Weighted clusters for a compass-type model on the J₁–J₂–J₃ square lattice, K = (1, 0.5, 1)

Spins 1/2 with Pauli matrices σ = (X, Y, Z) sit on the infinite J₁–J₂–J₃ square lattice. Its 2D cell has one site (A), and A(1,0) is A shifted by (1,0) cells. Each cell's six bonds form three symmetry classes:
class 1, K₁ = 1: x-bonds A–A(1,0), A–A(0,1) (first neighbours, making a connected net)
class 2, K₂ = 0.5: y-bonds A–A(1,1), A–A(1,−1) (second neighbours, making separate nets)
class 3, K₃ = 1: z-bonds A–A(2,0), A–A(0,2) (third neighbours, making separate nets)
H = Σ K σᵞᵢσᵞⱼ counts each bond once. Here γ is the bond's own axis. Bound the ground-state energy per site, e.

Bounds are rounded outwards (lower ones down, upper ones up). Unless stated otherwise, gaps and percentages come from the printed numbers.

Let k₁, k₂, k₃ be the means of ⟨σᵞσᵞ⟩ over each class. Then e = 2k₁ + k₂ + 2k₃. A site's half of its bonds splits by axis into anticommuting sums, with norms (2, 1, 2) at A. Their squares add, so e ≥ −√(2² + 1² + 2²) ≥ −3.0000.

Any state bounds e from above. These repeat a unit along the given cell vectors, perhaps with commuting or disjoint gates on top, so that interval arithmetic can evaluate them on the infinite lattice.
optimized unit | repeated by | e ≤
two unentangled spins | (1,1) (1,−1) | −2 + 10⁻⁶
two spins with 12 commuting gates exp(−iθSᶻSᶻ), one a bond, in local axes | (1,1) (1,−1) | −2.1593
one 16-site cluster | (4,0) (0,4) | −2.1172
one 12-site cluster joined by three 4-site gates | (4,0) (1,3) | −2.1478

For Anderson's cluster bound, spread one cell's total couplings, 2 for k₁, 1 for k₂ and 2 for k₃, over the matching terms in a cluster, to make an operator W. Averaged over its symmetry copies, ⟨W⟩ = e in the ground state, so e ≥ λ for its lowest eigenvalue λ. The weights can be tuned, and other terms added with weights that cancel over equivalent places, since neither changes that average. These are five of 38 clusters tried with tuned weights, each the best trade-off of bound and simplicity in its size range, except III, picked as a weaker contrast:
I, a square with two of its 24 neighbours: A, A(1,0), A(1,2), A(0,2), A(0,1), A(1,1)
II, a tetrahedron with four of its 20 neighbours: A, A(1,0), A(−1,0), A(0,−1), A(1,−1), A(−1,−1), A(1,1), A(−1,1)
III, a tetrahedron with four of its 21 neighbours: A, A(2,0), A(1,1), A(1,−1), A(0,1), A(0,−1), A(2,1), A(2,−1)
IV, a triangle with eight of its 18 neighbours: A, A(1,0), A(0,−1), A(1,−1), A(−1,1), A(−1,0), A(0,1), A(1,1), A(−1,−1), A(2,−1), A(1,−2)
V, a class-2 bond with twelve of its 16 neighbours: A, A(1,1), A(1,0), A(0,1), A(−1,−1), A(2,2), A(−1,0), A(0,−1), A(2,1), A(1,2), A(2,0), A(1,−1), A(−1,1), A(0,2)

The table has certified lower bounds on e, with the number of free weights in brackets. The gap is from a row's best bound to the best trial state's energy, relative to that energy's magnitude, 2.1593.
cluster | sites | bonds by class | equal weights | tuned weights | added pair terms | added four-site terms | gap | seconds
I | 6 | 7+4+2 | −2.9422 | −2.7649 (2) | −2.7649 (6) | −2.7620 (12) | 28% | 0.4
II | 8 | 9+6+5 | −2.8147 | −2.6032 (9) | −2.5473 (33) | not run | 18% | 0.7
III | 8 | 8+4+6 | −2.8297 | −2.7442 (1) | −2.6010 (3) | −2.6009 (6) | 20% | 0.7
IV | 11 | 14+11+8 | −2.5516 | −2.4485 (16) | −2.4024 (69) | not run | 11% | 17
V | 14 | 20+16+12 | −2.4587 | −2.3961 (12) | −2.3699 (60) | not run | 9.8% | 52
On V, tuned weights close 21% of the gap from −2.4587 and added pair terms 8.8%.

Number the sites of V from 1 to 14. Each row's terms share its weight evenly.
for | terms | equal weight | mean in a ground state of that W | tuned weight
k₁ | 1–3, 1–4, 2–3, 2–4 | 0.4 | −0.664 | 0.83
k₁ | 1–7, 1–8, 2–9, 2–10 | 0.4 | −0.703 | 0.28
k₁ | 3–11, 3–12, 4–13, 4–14 | 0.4 | −0.610 | 0.64
k₁ | 5–7, 5–8, 6–9, 6–10 | 0.4 | −0.644 | 0
k₁ | 7–13, 8–12, 9–11, 10–14 | 0.4 | −0.645 | 0.25
k₂ | 1–2 | 0.0625 | −0.136 | 0.08
k₂ | 1–5, 2–6 | 0.125 | −0.138 | 0.09
k₂ | 1–12, 1–13, 2–11, 2–14 | 0.25 | −0.139 | 0.25
k₂ | 3–4 | 0.0625 | −0.222 | 0.06
k₂ | 3–8, 3–9, 4–7, 4–10 | 0.25 | −0.173 | 0.38
k₂ | 7–8, 9–10 | 0.125 | −0.286 | 0.06
k₂ | 11–12, 13–14 | 0.125 | −0.159 | 0.08
k₃ | 1–11, 1–14, 2–12, 2–13 | 2/3 | −0.495 | 0.87
k₃ | 3–7, 3–10, 4–8, 4–9 | 2/3 | −0.378 | 0.96
k₃ | 5–12, 5–13, 6–11, 6–14 | 2/3 | −0.595 | 0.17
Equal weights let k₃ be −0.595 on 5–12 but −0.378 on the equivalent 3–7. Tuning gives these two terms the weights 0.043 and 0.24, and both means become −0.471 in a mixture of the tuned W's lowest states. With these rounded weights, interval Cholesky factorization proves W ≥ −2.3964, so e ≥ −2.3964. The table's −2.3961 comes from a separate certificate, with the weights tuned to seven decimals.

That optimum still tells apart operators that the lattice makes equivalent. Added terms equalize the sets (a), (b) and (c) in turn, each the best of up to four tried, using 14 of the 48 further free weights.
set | added terms | mean just before its turn | weight
(a) | Z₁Z₂ | 0.023 | −0.023
(a) | Z₂Z₆, Z₁Z₅ | 0.040 | 0.013
(a) | Z₁Z₁₂, Z₂Z₁₁, Z₁Z₁₃, Z₂Z₁₄ | 0.049 | 0.109
(a) | Z₃Z₄ | −0.067 | −0.132
(a) | Z₃Z₉, Z₄Z₁₀, Z₄Z₇, Z₃Z₈ | 0.139 | −0.076
(a) | Z₇Z₈, Z₉Z₁₀ | −0.022 | 0.015
(a) | Z₁₁Z₁₂, Z₁₃Z₁₄ | 0.041 | 0.094
(b) | X₁X₆, X₂X₅ | 0.599 | −0.15
(b) | X₇X₁₀, X₈X₉ | 0.672 | 0.09
(b) | X₁₂X₁₃, X₁₁X₁₄ | 0.608 | 0.06
(c) | X₁X₂ | 0.599 | −0.011
(c) | X₂X₆, X₁X₅ | 0.595 | −0.013
(c) | X₁X₁₂, X₂X₁₁, X₁X₁₃, X₂X₁₄ | 0.598 | −0.113
(c) | X₃X₄ | 0.609 | 0.04
(c) | X₃X₉, X₄X₁₀, X₄X₇, X₃X₈ | 0.605 | 0.009
(c) | X₇X₈, X₉X₁₀ | 0.644 | 0.119
(c) | X₁₁X₁₂, X₁₃X₁₄ | 0.601 | −0.031
The 15 earlier weights are now 0.703, 0.512, 0.491, −0.003, 0.297, 0.048, 0.099, 0.421, −0.047, 0.315, 0.05, 0.114, 1.089, 0.716, 0.195. With this rounding, W ≥ −2.3827, so e ≥ −2.3827, a gain of 0.0137. With unrounded weights, the three steps bring 48%, 30% and 22% of the gain. The table's −2.3699 comes from a separate certificate, with all 60 free weights tuned to seven decimals.

The best lower bound is the table's entry for V with added pair terms, whose certificate isn't printed. So −2.3699 ≤ e ≤ −2.1593, which is 0.1593 to 0.3699 below the unentangled state's −2. Diagonalizing 15 sites with periods (3,3) (2,−3) gives an uncertified −1.6831, which the upper bound rules out for the infinite lattice.
uncertified mean | optimum of cluster V | best trial state | difference × coefficient in e
k₁ | −0.6592 | −0.9216 | −0.5248
k₂ | −0.1245 | −0.0758 | 0.0487
k₃ | −0.4635 | −0.1202 | 0.6866
The last column adds up to 0.2105, which differs from cluster V's gap of 0.2106 owing to rounding.

Retuning cluster IV, without added terms, at other values of K₃ gives these bounds, beside its uncertified means:
K₃ | e ≥ | k₁ | k₂ | k₃
0.25 | −2.0751 | −0.95 | −0.11 | −0.11
0.5 | −2.1437 | −0.91 | −0.16 | −0.17
0.75 | −2.2525 | −0.82 | −0.18 | −0.28
1.25 | −2.7826 | −0.33 | −0.15 | −0.79
1.5 | −3.2075 | −0.21 | −0.12 | −0.89
2 | −4.1390 | −0.12 | −0.08 | −0.96
Used as a trial state at another K₃, the original ground state has energy e + (2k₃)(K₃ − 1), which can't be below that row's bound. Since e ≤ −2.1593, K₃ = 2 gives k₃ ≥ (−4.1390 + 2.1593)/2 ≥ −0.990 and K₃ = 0.25 gives k₃ ≤ (−2.0751 + 2.1593)/(−1.5) ≤ −0.056.